BeHe₂⁷⁺ as a scalene triangle: a two-sided bound from Temple's inequality, with the next level bounded by Sturmians

An electron moves around these fixed nuclei, with positions (x, y, z) in bohr:
  1: charge 4 at (−0.07, 0.12, 0)
  2: charge 2 at (−0.16, −0.62, 0)
  3: charge 2 at (0.74, −0.31, 0)
E is the ground-state energy. In atomic units, without the constant repulsion between the nuclei, H = −∇²/2 + V, where V is the sum over the nuclei of −(charge)/(distance from the nucleus). Write Δ for ∇².
A variational calculation with many Gaussians gives E ≈ −13.077 (computed). It guides the search, but the proof does not rely on it. The task is to bound E from both sides, without a basis set. Proved bounds are rounded outwards at each step, and the window comes from the printed bounds.

Let E₁ be the next level among states that are even in z, as the lowest one is. On these states (H − E)(H − E₁) ≥ 0, as no level lies between. For a trial state with mean ⟨H⟩ < E₁ and variance σ² = ⟨H²⟩ − ⟨H⟩², that gives
  ⟨H⟩ − σ²/(E₁ − ⟨H⟩) ≤ E ≤ ⟨H⟩ (Temple's inequality).
E₁ may be replaced by a proved lower bound that is still above ⟨H⟩, but not by a variational estimate, which is too high. So first bound E₁ from below.

Let T = (k² − ∇²)/2. By the Birman–Schwinger principle, H has as many levels below −k²/2 as −kT⁻¹V has eigenvalues above k. For one nucleus of charge Z, that operator's eigenvalues are Z/n, and its eigenfunctions are the Sturmians of shell n, which are hydrogen-like orbitals that all have the exponent k. Keep the shells n ≤ N on each nucleus, and raise its other eigenvalues to Z/(N + 1). In the inner product ⟨f|T|g⟩, that gives
  −kT⁻¹V ≤ C + F,
where the number C is the sum of Z/(N + 1) over the nuclei, and F is the sum of Z(1/n − 1/(N + 1)) times the projection on each shell that is kept. F has finite rank, so its eigenvalues are those of a small matrix of the Sturmians' overlaps. These are polynomials times exponentials, such as (1 + kR) exp(−kR) for two 1s Sturmians a distance R apart. If C plus F's second largest eigenvalue on these states is at most k, then E₁ ≥ −k²/2. Each step tries one more shell on each group of nuclei, up to N = 3, and keeps the best if it gains enough. Here are the smallest such k, rounded up, as shells are added, where N is listed for the groups of nuclei {1}, {2} and {3}:
  N | size of the matrix | C | k | F's two largest eigenvalues | −k²/2, rounded down
  1, 1, 1 | 3 | 4.000 | 5.03 | 2.031, 1.021 | −12.7
  2, 1, 1 | 6 | 3.333 | 4.59 | 2.712, 1.251 | −10.6 (kept)
  1, 2, 1 | 6 | 3.667 | 4.96 | 2.108, 1.292 | −12.4
  1, 1, 2 | 6 | 3.667 | 5 | 2.062, 1.324 | −12.5
  3, 1, 1 | 12 | 3.000 | 4.53 | 3.047, 1.519 | −10.3
  2, 2, 1 | 9 | 3.000 | 4.5 | 2.814, 1.498 | −10.2
  2, 1, 2 | 9 | 3.000 | 4.47 | 2.766, 1.467 | −10.0 (kept)
  3, 1, 2 | 15 | 2.667 | 4.39 | 3.108, 1.714 | −9.7
  2, 2, 2 | 12 | 2.667 | 4.28 | 2.915, 1.609 | −9.2 (kept)
  2, 1, 3 | 15 | 2.833 | 4.44 | 2.847, 1.606 | −9.9
  3, 2, 2 | 18 | 2.333 | 4.23 | 3.258, 1.887 | −9.0
  2, 3, 2 | 18 | 2.500 | 4.23 | 3.045, 1.723 | −9.0
  2, 2, 3 | 18 | 2.500 | 4.22 | 3.025, 1.712 | −9.0 (kept)
  3, 2, 3 | 24 | 2.167 | 4.16 | 3.373, 1.989 | −8.7 (kept)
  2, 3, 3 | 24 | 2.333 | 4.16 | 3.168, 1.816 | −8.7
One more step, not shown, raises the bound by less than 5% of its distance from the computed E, so it is not kept. At k = 4.16, the condition was verified in interval arithmetic, which proves E₁ ≥ −8.7.

Terms that are alike share a coefficient, and are written as sums:
  Σ is over all the nuclei
  Σ_A is over nucleus 1
  Σ_B is over nucleus 2
  Σ_C is over nucleus 3
  Σ_K is over the pair (1, 2), 0.75 apart
  Σ_L is over the pair (1, 3), 0.92 apart
  Σ_M is over the pair (2, 3), 0.95 apart
Inside a sum, a is the electron's distance from the first nucleus and b from the second. So |∇a| = 1 and Δa = 2/a, and c = ∇a·∇b is the cosine of the angle between the directions to the two nuclei. Also r² = x² + y² + z².

Now take ψ = P, with P a combination of Slater-like functions, so that Hψ = VP − ΔP/2. The variance is the mean square of Hψ/ψ − ⟨H⟩, the deviation of the local energy. The tables of regions show where that is large, but do not steer the search. Each round scans a fixed list of functions, with exponents and constants sized from the variational calculation, skipping any that are nearly combinations of those in use. Of the candidates that do not raise ⟨H⟩ too far, it keeps the one that gives the least σ². The others shown are sampled afterwards, favouring a low σ² or ⟨H⟩ but leaving out near-ties with the one kept. These rounds are only computed, and the last state is then treated rigorously.

Using the computed E, draw an exponent at random near 0.9√(−2E), and round it. Start with equal orbitals on all the nuclei, P = Σ(exp(−4.6a)).
Then ⟨H⟩ ≈ −10.16 and σ² ≈ 82. Temple's correction is about 82/1.5 ≈ 55.

Round 1. The variance comes from these regions:
  region | probability | share of σ² | mean deviation there
  within 0.2 of nucleus 1 | 8% | 1% | −2.6
  within 0.2 of nucleus 2 | 8% | 40% | 13
  within 0.2 of nucleus 3 | 8% | 45% | 15
  in between | 60% | 11% | −2.3
  over 0.5 from every nucleus | 16% | 3% | −3.2
Some of the candidates have these Laplacians:
  f = Σ_M((a² − b²) exp(−6a)), Δf = Σ_M((−36a + 12b²/a + 36a² − 36b² + 24bc) exp(−6a)).
  f = Σ_K(ab exp(−7.5a − 7.5b)), Δf = Σ_K((2a/b + 2b/a − 15a(2 + c) − 15b(2 + c) + 2c + 112.5ab(1 + c)) exp(−7.5a − 7.5b)).
  f = Σ_L(exp(−3.68a − 0.92b)), Δf = Σ_L((−7.36/a − 1.84/b + 0.8464(17 + 8c)) exp(−3.68a − 0.92b)).
  f = Σ_L(exp(−4.6a − 2.3b)), Δf = Σ_L((−9.2/a − 4.6/b + 5.29(5 + 4c)) exp(−4.6a − 2.3b)).
  f = Σ_M(a exp(−4.6b)), Δf = Σ_M((2/a − 9.2a/b + 21.16a − 9.2c) exp(−4.6b)).
  f = Σ_A(exp(−4.6a)), Δf = Σ_A((21.16 − 9.2/a) exp(−4.6a)).
With the coefficients that minimize σ² for each of the 90 candidates, the results include:
  function | its coefficient | ⟨H⟩ | σ²
  Σ_M((a² − b²) exp(−6a)) | 0.63 | −10.70 | 58.2
  Σ_K(ab exp(−7.5a − 7.5b)) | 650 | −10.53 | 59.1
  Σ_L(exp(−3.68a − 0.92b)) | 27 | −12.89 | 3.06
  Σ_L(exp(−4.6a − 2.3b)) | 38 | −11.86 | 28.3
  Σ_M(a exp(−4.6b)) | −0.85 | −10.93 | 64.7
  Σ_A(exp(−4.6a)) | 21 | −12.78 | 8.33
Keep Σ_L(exp(−3.68a − 0.92b)). Rounded, P = Σ(exp(−4.6a)) + 30 Σ_L(exp(−3.68a − 0.92b)).
Then ⟨H⟩ ≈ −12.89 and σ² ≈ 3.1. Temple's correction is about 3.1/4.2 ≈ 0.74.

Round 2. The variance comes from these regions:
  region | probability | share of σ² | mean deviation there
  within 0.2 of nucleus 1 | 18% | 37% | −1.0
  within 0.2 of nucleus 2 | 1% | 3% | −2.2
  within 0.2 of nucleus 3 | 1% | 4% | 2.8
  in between | 62% | 51% | 0.2
  over 0.5 from every nucleus | 18% | 5% | 0.3
Some of the candidates have these Laplacians:
  f = x exp(−4.6√(0.3 + r²))/(0.3 + r²), Δf = (−23x/((0.3 + r²)√(0.3 + r²)) − 10x/(0.3 + r²)² + 21.16r²x/(0.3 + r²)² + 23r²x/((0.3 + r²)²√(0.3 + r²)) + 8r²x/(0.3 + r²)³) exp(−4.6√(0.3 + r²)).
  f = Σ_M((a − b)² exp(−2.3a − 2.3b)), Δf = Σ_M((4(a − b)/a − 4.6(a − b)²/a − 4(a − b)/b − 4.6(a − b)²/b + 4(1 − c) + 10.58(1 + c)(a − b)²) exp(−2.3a − 2.3b)).
  f = Σ_L((a − b) exp(−4.6a)), Δf = Σ_L((2/a − 2/b − 18.4 + 9.2b/a + 21.16a − 21.16b + 9.2c) exp(−4.6a)).
  f = Σ_C(a exp(−6a)), Δf = Σ_C((2/a − 24 + 36a) exp(−6a)).
  f = Σ_L(b exp(−4.6a)), Δf = Σ_L((2/b − 9.2b/a + 21.16b − 9.2c) exp(−4.6a)).
With the coefficients that minimize σ² for each of the 89 candidates, the results include:
  function | its coefficient | ⟨H⟩ | σ²
  x exp(−4.6√(0.3 + r²))/(0.3 + r²) | −16 | −13.019 | 2.03
  Σ_M((a − b)² exp(−2.3a − 2.3b)) | −6.7 | −12.915 | 2.39
  Σ_L((a − b) exp(−4.6a)) | −4.3 | −12.960 | 1.37
  Σ_C(a exp(−6a)) | 1.6 | −12.876 | 2.95
  Σ_L(b exp(−4.6a)) | 8.0 | −12.980 | 0.875
Keep Σ_L(b exp(−4.6a)). Rounded, P = Σ(exp(−4.6a)) + 30 Σ_L(exp(−3.68a − 0.92b)) + 8 Σ_L(b exp(−4.6a)).
Then ⟨H⟩ ≈ −12.98 and σ² ≈ 0.89. Temple's correction is about 0.89/4.3 ≈ 0.21.

Round 3. The variance comes from these regions:
  region | probability | share of σ² | mean deviation there
  within 0.2 of nucleus 1 | 21% | 3% | 0.03
  within 0.2 of nucleus 2 | under 0.5% | 9% | −3.9
  within 0.2 of nucleus 3 | under 0.5% | 6% | 2.0
  in between | 61% | 68% | −0.1
  over 0.5 from every nucleus | 18% | 14% | 0.5
Some of the candidates have these Laplacians:
  f = Σ_K(exp(−3a − 3b)), Δf = Σ_K((−6/a − 6/b + 18 + 18c) exp(−3a − 3b)).
  f = y² exp(−6√(0.3 + r²)), Δf = (2 + 36r²y²/(0.3 + r²) + 6r²y²/((0.3 + r²)√(0.3 + r²)) − 42y²/√(0.3 + r²)) exp(−6√(0.3 + r²)).
  f = y exp(−4.6√(0.3 + r²))/(0.3 + r²), Δf = (−23y/((0.3 + r²)√(0.3 + r²)) − 10y/(0.3 + r²)² + 21.16r²y/(0.3 + r²)² + 23r²y/((0.3 + r²)²√(0.3 + r²)) + 8r²y/(0.3 + r²)³) exp(−4.6√(0.3 + r²)).
  f = Σ_L(exp(−4.6b)/(0.3 + a)), Δf = Σ_L((−9.2/(b(0.3 + a)) + 21.16/(0.3 + a) − 2/(a(0.3 + a)²) + 9.2c/(0.3 + a)² + 2/(0.3 + a)³) exp(−4.6b)).
  f = Σ_M(b² exp(−4.6a)), Δf = Σ_M((6 − 9.2b²/a + 21.16b² − 18.4bc) exp(−4.6a)).
With the coefficients that minimize σ² for each of the 88 candidates, the results include:
  function | its coefficient | ⟨H⟩ | σ²
  Σ_K(exp(−3a − 3b)) | 22 | −13.049 | 0.261
  y² exp(−6√(0.3 + r²)) | no gain (meaning under about 1%)
  y exp(−4.6√(0.3 + r²))/(0.3 + r²) | −11 | −13.036 | 0.537
  Σ_L(exp(−4.6b)/(0.3 + a)) | −0.62 | −12.992 | 0.808
  Σ_M(b² exp(−4.6a)) | no gain
Keep Σ_K(exp(−3a − 3b)). Rounded, P = Σ(exp(−4.6a)) + 50 Σ_L(exp(−3.68a − 0.92b)) + 14 Σ_L(b exp(−4.6a)) + 22 Σ_K(exp(−3a − 3b)).
Then ⟨H⟩ ≈ −13.049 and σ² ≈ 0.27. Temple's correction is about 0.27/4.3 ≈ 0.063.

Round 4. The variance comes from these regions:
  region | probability | share of σ² | mean deviation there
  within 0.2 of nucleus 1 | 20% | 10% | −0.25
  within 0.2 of nucleus 2 | 1% | 6% | −0.2
  within 0.2 of nucleus 3 | under 0.5% | 1% | −1.1
  in between | 62% | 48% | within ±0.005
  over 0.5 from every nucleus | 17% | 35% | 0.3
Some of the candidates have these Laplacians:
  f = Σ_M(exp(−2.3a − 2.3b)), Δf = Σ_M((−4.6/a − 4.6/b + 10.58(1 + c)) exp(−2.3a − 2.3b)).
  f = y exp(−6√(0.3 + r²)), Δf = (36r²y/(0.3 + r²) + 6r²y/((0.3 + r²)√(0.3 + r²)) − 30y/√(0.3 + r²)) exp(−6√(0.3 + r²)).
  f = Σ_B(a exp(−4.6a)), Δf = Σ_B((2/a − 18.4 + 21.16a) exp(−4.6a)).
With the coefficients that minimize σ² for each of the 87 candidates, the results include:
  function | its coefficient | ⟨H⟩ | σ²
  Σ_M(exp(−2.3a − 2.3b)) | 6.5 | −13.0583 | 0.212
  Σ_C(a exp(−6a)) | 0.73 | −13.0495 | 0.258
  y exp(−6√(0.3 + r²)) | −68 | −13.0674 | 0.130
  Σ_B(a exp(−4.6a)) | 2.1 | −13.0586 | 0.212
Keep y exp(−6√(0.3 + r²)). Rounded, P = Σ(exp(−4.6a)) + 40 Σ_L(exp(−3.68a − 0.92b)) + 11 Σ_L(b exp(−4.6a)) + 14 Σ_K(exp(−3a − 3b)) − 70y exp(−6√(0.3 + r²)).
Then ⟨H⟩ ≈ −13.067 and σ² ≈ 0.13. Temple's correction is about 0.13/4.4 ≈ 0.030.

Round 5. The variance comes from these regions:
  region | probability | share of σ² | mean deviation there
  within 0.2 of nucleus 1 | 20% | 5% | −0.13
  within 0.2 of nucleus 2 | 1% | 8% | −0.7
  within 0.2 of nucleus 3 | under 0.5% | 4% | −0.2
  in between | 62% | 53% | −0.02
  over 0.5 from every nucleus | 17% | 30% | 0.26
Some of the candidates have these Laplacians:
  f = y exp(−6√(0.1 + r²)), Δf = (36r²y/(0.1 + r²) + 6r²y/((0.1 + r²)√(0.1 + r²)) − 30y/√(0.1 + r²)) exp(−6√(0.1 + r²)).
  f = Σ_K(exp(−4.6a)/(0.3 + b)), Δf = Σ_K((−9.2/(a(0.3 + b)) + 21.16/(0.3 + b) − 2/(b(0.3 + b)²) + 9.2c/(0.3 + b)² + 2/(0.3 + b)³) exp(−4.6a)).
  f = Σ_B(a exp(−15a)), Δf = Σ_B((2/a − 60 + 225a) exp(−15a)).
  f = Σ_L((b − a) exp(−4.6b)), Δf = Σ_L((−2/a + 2/b − 18.4 + 9.2a/b − 21.16a + 21.16b + 9.2c) exp(−4.6b)).
With the coefficients that minimize σ² for each of the 86 candidates, the results include:
  function | its coefficient | ⟨H⟩ | σ²
  Σ_L((a − b) exp(−4.6a)) | no gain
  y exp(−6√(0.1 + r²)) | 32 | −13.0722 | 0.0828
  Σ_K(exp(−4.6a)/(0.3 + b)) | no gain
  Σ_B(a exp(−15a)) | 0.90 | −13.0677 | 0.127
  y exp(−4.6√(0.3 + r²))/(0.3 + r²) | 24 | −13.0730 | 0.0736
  Σ_L((b − a) exp(−4.6b)) | 0.21 | −13.0684 | 0.125
Keep y exp(−4.6√(0.3 + r²))/(0.3 + r²). Rounded, P = Σ(exp(−4.6a)) + 40 Σ_L(exp(−3.68a − 0.92b)) + 12 Σ_L(b exp(−4.6a)) + 17 Σ_K(exp(−3a − 3b)) − 200y exp(−6√(0.3 + r²)) + 24y exp(−4.6√(0.3 + r²))/(0.3 + r²).
Then ⟨H⟩ ≈ −13.073 and σ² ≈ 0.076. Temple's correction is about 0.076/4.4 ≈ 0.017.
In one more round, the best candidate cuts σ² by less than 13%, so stop here.

For the last state kept, integration with interval arithmetic on boxes, with separate bounds at the nuclei and far away, gives −13.0743 ≤ ⟨H⟩ ≤ −13.0712 and σ² ≤ 0.0768. Temple's correction is at most 0.0768/4.37 ≤ 0.0176, which proves −13.0919 ≤ E ≤ −13.0712, a window of 0.021.